A massless particle in a potential that changes its power: local-energy bounds for a nonlocal operator

In the continuum in three dimensions (ħ = c = 1), H = |p| + V(r), where |p| = √(−∇²) and V = 0.5r√(1 + r²). Bound the lowest level E for ℓ = 0, ℓ = 1 and ℓ = 3. Gaps are relative to the kinetic energy.

Bounds are rounded outwards (lower ones down, upper ones up). Gaps come from the printed numbers.

Dividing out r^ℓ turns each sector into the radial problem in D = 3 + 2ℓ dimensions. The kernel of |p| is negative off the diagonal, so Barta's inequality survives: E ≥ inf L, with L = V + (|p|ψ)/ψ, for any positive ψ. Take ψ = z^h Q(z), with z = a²/(a² + r²), h = (D + 1)/2 and a polynomial Q. Since z^h is the Poisson kernel, |p| acts on it by a derivative in a, and further derivatives give |p|z^(h+j) = z^h Tⱼ(z)/a, with T₀ = 2hz − 1 and Tⱼ₊₁ = Tⱼ + [Tⱼ/2 − (1 − z)(hTⱼ + zTⱼ′)]/(h + j). For each number of terms, a is chosen anew and linear programs choose Q, which is rounded to integers, and interval arithmetic proves each infimum. The tables show L at a few radii, the Ritz upper bound from the same functions, and the gap between the two bounds.

For ℓ = 0, D = 3, and the recursion starts with T₀ = −1 + 4z, T₁ = −1/4 − 2z + 6z², T₂ = −1/8 − z/2 − 3z² + 8z³ and T₃ = −5/64 − z/4 − 3z²/4 − 4z³ + 10z⁴.
- a = 1.5 and Q = 1 give L = V + (−2 + 8z)/3 ≥ 1.88, tightest at r ≈ 1.1. This ψ has ⟨|p|⟩ = 1 and ⟨V⟩ ≈ 1.3286.
- a = 2.5 and Q = 9 − 38z + 50z² give L = V + (−23 + 348z − 1512z² + 1600z³)/(10Q) ≥ 1.966, tightest at r = 0.
- a = 2.5 and Q = 1 − 5z + 4z² + 25z³ give L = V + (−141 + 368z − 3888z² − 4352z³ + 16000z⁴)/(160Q) ≥ 1.996, tightest at r ≈ 0 and 1.5.
- a = 2 and Q = 1 + 9z − 161z² + 982z³ − 1227z⁴ + 483z⁵ give L ≥ 2.04, tightest at r ≈ 0.90 and 1.8.
- With two terms the search removed under 15% of the error, so no bound is listed.
terms | L(0.2) | L(0.6) | L(1.2) | L(2.5) | L(6) | lower | upper | gap | lower bound's time
1 | 2.06 | 1.98 | 1.90 | 3.40 | 17.74 | 1.88 | 2.329 | 36% | 8 ms
3 | 2.041 | 2.076 | 2.015 | 2.286 | 18.26 | 1.966 | 2.0565 | 7.2% | 0.2 s
4 | 2.069 | 2.090 | 2.012 | 2.240 | 15.65 | 1.996 | 2.0521 | 4.5% | 0.1 s
6 | 2.098 | 2.058 | 2.045 | 2.078 | 10.470 | 2.04 | 2.0514 | 0.90% | 0.2 s
With up to eight terms Ritz reaches 2.0514, which leaves a gap of 0.90% of the kinetic energy, itself about 1.26.

For ℓ = 1, D = 5, and the recursion starts with T₀ = −1 + 6z, T₁ = −1/6 − 2z + 8z², T₂ = −1/16 − 3z/8 − 3z² + 10z³ and T₃ = −1/32 − 3z/20 − 3z²/5 − 4z³ + 12z⁴.
- a = 1.5 and Q = 1 give L = V + (−2 + 12z)/3 ≥ 2.67, tightest at r ≈ 1.4. This ψ has ⟨|p|⟩ = 5/3 and ⟨V⟩ ≈ 1.3383.
- a = 2 and Q = 1 + 3514z give L = V + (−880 − 10533z + 42168z²)/(3Q) ≥ 2.75, tightest at r ≈ 1.3.
- a = 2.5 and Q = 1 − 6z + 10z² give L = V + (−5 + 114z − 624z² + 800z³)/(20Q) ≥ 2.843, tightest at r ≈ 1.5.
- a = 2 and Q = 41 − 383z + 1209z² − 1016z³ + 90z⁴ + 147z⁵ give L ≥ 2.8759, tightest at r ≈ 0, 0.94, 1.7 and 2.9.
- With four terms the search removed under 15% of the error, so no bound is listed.
terms | L(0.25) | L(0.8) | L(1.5) | L(3) | L(8) | lower | upper | gap | lower bound's time
1 | 3.35 | 2.96 | 2.69 | 4.88 | 31.72 | 2.67 | 3.005 | 19% | 4 ms
2 | 2.98 | 2.86 | 2.78 | 4.70 | 30.08 | 2.75 | 2.896 | 8.1% | 70 ms
3 | 2.932 | 2.917 | 2.843 | 2.926 | 32.32 | 2.843 | 2.8842 | 2.3% | 0.1 s
6 | 2.9326 | 2.8783 | 2.8768 | 2.8789 | 32.22 | 2.8759 | 2.88077 | 0.27% | 0.2 s
With up to eight terms Ritz reaches 2.88072, which leaves a gap of 0.27% of the kinetic energy, itself about 1.80.

For ℓ = 3, D = 9, and the recursion starts with T₀ = −1 + 10z, T₁ = −1/10 − 2z + 12z², T₂ = −1/40 − z/4 − 3z² + 14z³ and T₃ = −1/112 − z/14 − 3z²/7 − 4z³ + 16z⁴.
- a = 2 and Q = 1 give L = V + (−1 + 10z)/2 ≥ 4.05, tightest at r ≈ 1.5. This ψ has ⟨|p|⟩ = 9/4 and ⟨V⟩ ≈ 2.2306.
- a = 2.5 and Q = 1 − 7z + 14z² give L = V + (−13 + 410z − 2520z² + 3920z³)/(50Q) ≥ 4.157, tightest at r ≈ 1.7.
- a = 2.5 and Q = 15 − 94z + 179z² − 74z³ give L = V + (−1318 + 41795z − 228660z² + 392280z³ − 165760z⁴)/(350Q) ≥ 4.206, tightest at r ≈ 1.8.
- a = 2 and Q = 98 − 1042z + 3997z² − 6246z³ + 4417z⁴ − 1182z⁵ give L ≥ 4.2309, tightest at r ≈ 1.2 and 1.9.
- With two terms the search removed under 15% of the error, so no bound is listed.
terms | L(0.3) | L(1) | L(2) | L(4) | L(10) | lower | upper | gap | lower bound's time
1 | 4.55 | 4.21 | 4.24 | 8.75 | 49.94 | 4.05 | 4.481 | 16% | 4 ms
3 | 4.563 | 4.354 | 4.185 | 6.832 | 50.35 | 4.157 | 4.2390 | 3.1% | 0.1 s
4 | 4.312 | 4.289 | 4.216 | 8.359 | 50.37 | 4.206 | 4.2380 | 1.2% | 0.2 s
6 | 4.3256 | 4.2350 | 4.2317 | 7.756 | 50.33 | 4.2309 | 4.23522 | 0.16% | 0.3 s
With up to eight terms Ritz reaches 4.23498, which leaves a gap of 0.15% of the kinetic energy, itself about 2.68.

The step from ℓ = 0 to ℓ = 1 is between 0.824 and 0.841.